H₅⁴⁺ as an irregular cluster: a lower bound from the local energy of a combination of Slater functions

An electron moves around these fixed nuclei, with positions (x, y, z) in bohr:
  1: charge 1 at (0, −0.1, −1.1)
  2: charge 1 at (−1.9, −0.7, −0.1)
  3: charge 1 at (0.8, 1.4, −0.4)
  4: charge 1 at (−0.6, 0.7, 1.2)
  5: charge 1 at (1.7, −1.2, 0.4)
E is the ground-state energy. In atomic units, without the constant repulsion between the nuclei, H = −∇²/2 + V, where V is the sum over the nuclei of −(charge)/(distance from the nucleus). Write Δ for ∇².
A variational calculation with many Gaussians gives E ≈ −2.4615 (computed). The task is to prove a lower bound without a basis set.

Terms that are alike share a coefficient, and are written as sums:
  Σ is over all the nuclei
  Σ_K is over the pair (1, 3), 1.8 apart
  Σ_L is over the pair (1, 2), 2.2 apart
  Σ_M is over the pair (3, 4), 2.2 apart
  Σ_P is over the pair (1, 5), 2.5 apart
  Σ_T is over the triple (1, 3, 4)
  Σ_U is over the triple (1, 2, 4)
Inside a sum, a, b and d are the electron's distances from the first, second and third nucleus. So |∇a| = 1 and Δa = 2/a, and c = ∇a·∇b is the cosine of the angle between the directions to the two nuclei. Also r² = x² + y² + z².

For a positive function P, which may have cusps but no kink across a surface, the local energy of φ = P is
  W = Hφ/φ = V − ΔP/(2P).
For any state ψ, integration by parts gives ⟨ψ|H − W|ψ⟩ = ∫|∇ψ − ψ∇φ/φ|²/2 ≥ 0, so E ≥ inf W (Barta's inequality). If P is a linear combination of fixed functions, W ≥ a given bound is one linear constraint on the coefficients for each point, so the best bound comes from linear programs, and needs no integrals. Only a few constraints are active. Adding a multiple of f to P changes W at the rate ((V − W)f − Δf/2)/P. The sum of these rates, weighted by the active constraints' Lagrange multipliers, is the rate at which the best bound starts to change, so it gives the coefficient's sign. The exception is an f that outgrows P far away, as a negative coefficient would then make P negative. Limits are for ε → 0⁺. Where W diverges, the constraint is that its leading coefficient is not negative, and the rates are those of that coefficient. The rates use the printed coefficients. Multipliers and optimized values are only computed. The multipliers add up to 1, apart from those where W diverges, and negligible ones are left out. “Proved” means that P > 0 and W ≥ the bound were verified for all configurations by interval arithmetic on boxes, with 1/r as a coordinate far away, and with each pole bounded through its coefficient. Proved bounds are rounded down, and the gaps and their percentages come from the bounds and E as printed.

Far away, W tends to −k²/2 if P falls off as exp(−kr), so the bound can only approach E if k ≤ √(−2E) ≈ 2.22. Start with equal orbitals on all the nuclei, P = Σ(exp(−1.8a)). At a nucleus, W has a pole with coefficient 1.8/P minus the charge. For one nucleus of each kind:
  nucleus 1: P ≈ 1.076, coefficient 0.673
  nucleus 2: P ≈ 1.037, coefficient 0.736
  nucleus 3: P ≈ 1.062, coefficient 0.695
  nucleus 4: P ≈ 1.048, coefficient 0.718
  nucleus 5: P ≈ 1.022, coefficient 0.761
No pole is negative, and E ≥ −3.48 is proved, which leaves a gap of 1.0 to the computed E. W is lowest at (0, 0.3, 0.1), 1.3 from nuclei 1 and 4, which is constraint (1).

Each new term comes from a scan of simple ones, with exponents and constants sized from the variational calculation. Every candidate in turn is added, with all the coefficients roughly optimized, and is set aside if that fails or makes them very large. One of the rest is picked by how close its bound comes to the computed E, with a penalty for a long formula. The other candidates shown are sampled afterwards, favouring those that gain, but leaving out any that beat it or nearly tie. Pairs of the candidates shown are tried too, though some may be skipped. A pair is kept only if it looks clearly better than those tried that include the term picked and have no tiny coefficient. These tries are reported only when they are adopted.

Round 1. About 220 candidates are tried for a term βf, including these:
  f = Σ_T((a + b + d) exp(−0.6a − 0.6b − 0.6d)). It outgrows P far away, so β ≥ 0.
  f = Σ_L(exp(−0.36a − 1.44b)), Δf = Σ_L((−0.72/a − 2.88/b + 0.1296(17 + 8c)) exp(−0.36a − 1.44b)).
  f = Σ_K(exp(−0.9a − 1.8b)), Δf = Σ_K((−1.8/a − 3.6/b + 4.05 + 3.24c) exp(−0.9a − 1.8b)).
  f = Σ_T(exp(−0.6a − 0.6b − 0.6d)).
  f = Σ_M(ab exp(−1.5a − 1.5b)), Δf = Σ_M((2a/b + 2b/a − 6a − 6b + 2c + 4.5ab − 3ac − 3bc + 4.5abc) exp(−1.5a − 1.5b)).
With all the coefficients optimized again:
  f | rate at (1) | best β | bound
  Σ_T((a + b + d) exp(−0.6a − 0.6b − 0.6d)) | 1.3 | 2.5 | −2.91
  Σ_L(exp(−0.36a − 1.44b)) | 0.0055 | no gain (meaning under about 1% of what is left to gain)
  Σ_K(exp(−0.9a − 1.8b)) | 0.0090 | no gain
  Σ_T(exp(−0.6a − 0.6b − 0.6d)) | 0.45 | 10 | −3.05
  Σ_M(ab exp(−1.5a − 1.5b)) | 0.15 | 9.2 | −3.28
Keep Σ_T((a + b + d) exp(−0.6a − 0.6b − 0.6d)), so that P = Σ(exp(−1.8a)) + β Σ_T((a + b + d) exp(−0.6a − 0.6b − 0.6d)).
With β = 2, E ≥ −2.92 is proved, which leaves a gap of 0.46.
At the optimum, the active constraint is:
  (1) (−1.16, −0.41, −0.15), 0.80 from nucleus 2: multiplier 1

Round 2. About 220 candidates are tried for a term γf, including these:
  f = Σ_K((a + b) exp(−0.9a − 0.9b)), Δf = Σ_K((2/a − 1.8(a + b)/a + 2/b − 1.8(a + b)/b − 3.6(1 + c) + 1.62(1 + c)(a + b)) exp(−0.9a − 0.9b)).
  f = Σ_U(exp(−0.6a − 0.6b − 0.6d)).
  f = Σ_P(exp(−1.5a − 1.5b)), Δf = Σ_P((−3/a − 3/b + 4.5 + 4.5c) exp(−1.5a − 1.5b)).
  f = Σ_M(exp(−1.44a − 0.36b)), Δf = Σ_M((−2.88/a − 0.72/b + 0.1296(17 + 8c)) exp(−1.44a − 0.36b)).
With all the coefficients optimized again:
  f | rate at (1) | best γ | bound
  Σ_K((a + b) exp(−0.9a − 0.9b)) | −0.034 | −1.4 | −2.87
  Σ_U(exp(−0.6a − 0.6b − 0.6d)) | 0.14 | 0.69 | −2.82
  Σ_P(exp(−1.5a − 1.5b)) | −0.0037 | no gain
  Σ_M(exp(−1.44a − 0.36b)) | −0.015 | −0.56 | −2.90
Keep Σ_U(exp(−0.6a − 0.6b − 0.6d)), so that P = Σ(exp(−1.8a)) + β Σ_T((a + b + d) exp(−0.6a − 0.6b − 0.6d)) + γ Σ_U(exp(−0.6a − 0.6b − 0.6d)).
With γ = 0.8 and β = 2, E ≥ −2.83 is proved, which leaves a gap of 0.37.
At the optimum, the active constraints are:
  (1) (0.13, 0.18, −0.66), 0.54 from nucleus 1: multiplier 0.73
  (2) (1, −0.7, 0), 0.95 from nucleus 5: multiplier 0.27

Round 3. So far k = 1.8. Try other values in P = Σ(exp(−ka)) + β Σ_T((a + b + d) exp(−ka/3 − kb/3 − kd/3)) + γ Σ_U(exp(−ka/3 − kb/3 − kd/3)), with k/3 rounded up to two digits, optimizing the coefficients for each:
  k = 1.5: −2.97
  k = 1.7: −2.87
  k = 1.8: −2.82
  k = 1.9: −2.87
  k = 2: −2.92
  k = 2.2: −3.07
So k stays at 1.8.

So far, P = Σ(exp(−1.8a)) + 2 Σ_T((a + b + d) exp(−0.6a − 0.6b − 0.6d)) + 0.8 Σ_U(exp(−0.6a − 0.6b − 0.6d))
gives E ≥ −2.83. The gap is 15% of the binding energy, −E.

The search went further. Those steps are left out, as each gained little or was not proved, but they did lead to a better bound. The best one proved is E ≥ −2.79, which leaves a gap of 0.33, and comes from
  P = Σ(exp(−1.8a)) + 1.4 Σ_T((a + b + d) exp(−0.6a − 0.6b − 0.6d)) + 0.7 Σ_U(exp(−0.6a − 0.6b − 0.6d)) + 200 exp(−3√(5 + r²)).